8 + 6 unequal charges on the sphere S² with the inverse-cube repulsion 1/r³

14 classical particles lie on the unit sphere in ℝ³: 8 of kind A with charge q = 1 and 6 of kind B with charge q = 6. A pair at chord distance r has the energy qq′ times 1/r³. Enclose the lowest total energy E₀.

Bounds are rounded outwards (lower ones down, upper ones up). Unless stated otherwise, gaps come from the printed bounds, and shares of the gap are rounded so that they add up.

With t = x·y = 1 − r²/2, two unit charges have f(t) = 1/(2 − 2t)^(3/2). The zonal polynomials of S² are P₁ = t, P₂ = (3t² − 1)/2, P₃ = (5t³ − 3t)/2, P₄ = (35t⁴ − 30t² + 3)/8, … By the addition theorem, Σ_ij z_i z_j P_k(t_ij) ≥ 0 for any weights z.

First take z = q. Then any h = Σ c_k P_k ≤ f with c₁, c₂, … ≥ 0 gives E₀ ≥ [1936c₀ − 224h(1)]/2, as Σq = 44 and Σq² = 224. That is the Delsarte–Yudin problem for M = 121/14 ≈ 8.643 equal particles. If their low multipoles vanished, a particle's partners would have Σ t^j = M⟨t^j⟩ − 1, with the uniform average ⟨t^j⟩, that is −1, 1.881, −1, 0.7286, … The best h of degree m touches f at the nodes t of their Gauss or Radau rule, with weights w, and proves 112 Σ w f. The table uses the unrounded t and w.
m | t (w) | f(t) | lower bound
1 | −0.131 (7.64) | 0.2940 | 251
2 | −1 (1.78), 0.133 (5.87) | 0.1250, 0.4377 | 312.3
3 | −0.701 (3.16), 0.271 (4.49) | 0.1593, 0.5675 | 341.4

A single h touches f at the same t for all pairs, whatever their charges. Instead give pairs of the kinds a and b their own h_ab = c_ab + Σ G_k[a, b] P_k ≤ f. If the matrices G_k are positive semidefinite, each multipole term T_k = ½ Σ_ij q_i q_j G_k[a_i, a_j] P_k(t_ij) is nonnegative, and E is a constant plus Σ_pairs qq′(f − h_ab) + Σ T_k. A certificate of degree 4, checked in interval arithmetic, is
h_AA = 0.90027 + 2.0975 P₁ + 2.256 P₂ + 1.8849 P₃ + 0.9511 P₄
h_AB = 0.78576 + 1.3361 P₁ + 1.098 P₂ + 0.6046 P₃ + 0.1819 P₄
h_BB = 0.60539 + 0.8511 P₁ + 0.5344 P₂ + 0.1985 P₃ + 0.0348 P₄
The G_k pass an exact positivity test, with determinants 1.9×10⁻⁵, 2.4×10⁻⁶, 0.0086, 1.1×10⁻⁵. The constant is qq′c_ab for each pair, less ½q² Σ_k G_k[a, a] for each particle:
E₀ ≥ 28 × 0.90027 + 288 × 0.78576 + 540 × 0.60539 − 4 × 7.1895 − 108 × 1.6188 = 374.82864.

Semidefinite programs give the best certificates. The middle columns are the dual optimum's nearest shell with at least 0.05 partners, as t (partners), and are uncertified.
degree | A around A | A around B | B around B | lower bound | seconds
1 | 0.061 (7) | −0.053 (8) | −0.181 (5) | 253 | 0.07
2 | 0.404 (4.27) | 0.248 (6.41) | 0.05 (3.81) | 319.8 | 0.1
4 | 0.716 (2.57) | 0.487 (3.92) | 0.138 (3.29) | 374.85 | 0.2
5 | 0.746 (1.5) | 0.506 (4.21) | 0.125 (3.14) | 378.47 | 0.2
6 | 0.742 (1.19) | 0.517 (4.24) | 0.155 (2.71) | 380.67 | 0.3
10 | 0.724 (1.07) | 0.528 (4.17) | 0.195 (2.18) | 382.62 | 0.5
18 | 0.723 (1.08) | 0.528 (4.17) | 0.195 (2.18) | 382.63 | 1.2

The best of 800 numerical descents (point group C2v) has its nearest pairs in these ranges (up to four in a row).
pairs | t (partners) | energy of all such pairs
A around A | 0.78 (0.25), 0.62 (1), 0.13 (0.5), 0.05 (1) | 15.518
A around B | 0.59 to 0.5 (4), −0.05 (0.33), −0.31 to −0.34 (1.33), −0.68 to −0.75 (2) | 196.054
B around B | 0.25 (0.33), 0.15 to 0.1 (2), −0.22 (1.33), −0.44 (0.33) | 173.930
So 382.63 ≤ E₀ ≤ 385.51. Relative to the upper bound, the gap is 11% with a single h of degree 3, and with matrices 34% at degree 1, 17% at 2, 2.8% at 4, 1.8% at 5, 1.3% at 6, 0.75% at 10 and 0.75% at 18.

From unrounded values, the last gap comes from f − h on AB pairs (29%), T₆ (14%), f − h on BB pairs (12%), f − h on AA pairs (11%) and other terms, each no larger (34% in all). In the degree-18 certificate, the top eigenvectors of G₁, G₂, …, times the charges, weight a B 3.42, 2.62, 1.76, 0.86, −0.06, −0.93, −1.63, −1.9 times as much as an A, against the charge ratio 6.